Three proposed lower bounds for BBe⁸⁺ at R = 0.5

In atomic units and in the continuum, h = −∇²/2 − 5/r₁ − 4/r₂, with the centres fixed 0.5 apart. E is its lowest level.
Test these claims.
(a) The 1s orbital of the first centre is that atom's exact ground state, so perturbing it to first order gives E ≥ −25/2 − 4·(1 − 3.5·e^(−5))/0.5.
(b) The first atom has at least −25/2, and by Newton's theorem its cloud feels at most 4/0.5 from the other centre, so E ≥ −25/2 − 4/0.5.
(c) Give the centres 3/5 and 2/5 of the kinetic energy: E ≥ −(25/2)/(3/5) − 8/(2/5).

Final and intermediate bounds are rounded outwards (lower ones down, upper ones up) unless marked otherwise, with their coefficients and those of P rounded in the safe direction. Gaps come from the printed bounds.

1. A bound that holds. Put ξ = (r₁ + r₂)/0.5, η = (r₂ − r₁)/0.5, x = (1 − η)/2 and ψ = (ξ + c)^σ·e^(βη − pξ)P(x), with σ = 4.5/(2p) − 1. Then hψ/ψ + 2p²/0.5² = (GP/P − f)/(2r₁r₂), where y = 1/(ξ + c),
f = σ[2pc + σ + 1 − 2(p(c² − 1) + cσ)y + (σ − 1)(c² − 1)y²] and GP = x(1 − x)(4(p² − β²)P + 4βP′ − P″) + (1 − 2x)((2β − 0.5)P − P′).
By Barta's inequality, P > 0 and GP ≥ P·max f prove that h is at least −2p²/R², with R the distance between the centres. P comes from the power series, and a polynomial is nonnegative on [0, 1] if its coefficients' running sums are.
At p = 1.66, σ = 4.5/3.32 − 1 ≈ 0.35542, and c = 0.9 gives f ≤ 1.544 − 0.003y + 0.044y² ≤ 1.555 for 0 < y ≤ 1/1.9.
With β = 0.6, P = 1 − 0.86x + 1.28x² − 0.21x³ + 0.55x⁴ + 0.13x⁵ + 0.18x⁶ has GP − 1.555P = 0.005 + 0.0137x + 0.064336x² − 0.082114x³ + 0.087974x⁴ + 0.101474x⁵ + 4.231492x⁶ − 2.36488x⁷ − 1.724832x⁸, with running sums 0.005, 0.0187, 0.083036, 0.000922, 0.088896, 0.19037, 4.421862, 2.056982, 0.33215.
So E ≥ −2·1.66²/0.5² ≥ −22.045.

2. A trial state. Take e^(−1.5ξ)Y with Y = 1 + 0.4η + 0.6η² + 0.1η³. The volume element is (ξ² − η²)dξ dη. So for charges Z₁ and Z₂ and a decay rate w in ξ, ⟨h⟩ = 2⟨w²(ξ² − 1) + (1 − η²)Y′²/Y² − R(Z₁ + Z₂)ξ − R(Z₁ − Z₂)η⟩/(R²⟨ξ² − η²⟩), with separate averages over ξ and η. The weight e^(−3ξ) on ξ > 1 gives ⟨ξ⟩ = 4/3 and ⟨ξ²⟩ = 17/9. Also
Y² = 1 + 0.8η + 1.36η² + 0.68η³ + 0.44η⁴ + 0.12η⁵ + 0.01η⁶ and (1 − η²)Y′² = 0.16 + 0.96η + 1.52η² − 0.24η³ − 1.59η⁴ − 0.72η⁵ − 0.09η⁶.
The weight Y² has mean 16199/10500 on |η| < 1, and gives ⟨η⟩ = 4408/16199, ⟨η²⟩ = 21083/48597 and ⟨(1 − η²)Y′²/Y²⟩ = 3526/16199. So
⟨h⟩ ≈ 2(1.5²·0.88889 + 0.217668 − 4.5·1.33333 − 0.5·0.272116)/(0.5²(1.88889 − 0.433833)), and ⟨h⟩ ≤ −21.543.

3. The claims.
(a) comes to −20.312 (rounded down), and is false: the trial state lies at least 1.231 below it. E is concave in the second charge, so its tangent is an upper bound.
(b) comes to −20.5, and is false: the trial state lies at least 1.043 below it. Newton's theorem needs a spherical cloud, and the electron can move towards the other centre.
(c) comes to −40.834 (rounded down), and is sound. The best share for the first is 5/9, which gives −81/2.

Result: −22.045 ≤ E ≤ −21.543. Relative to the trial state's total binding, 21.543, the gaps are 2.3% (local energy) and 89.5% (claim (c)).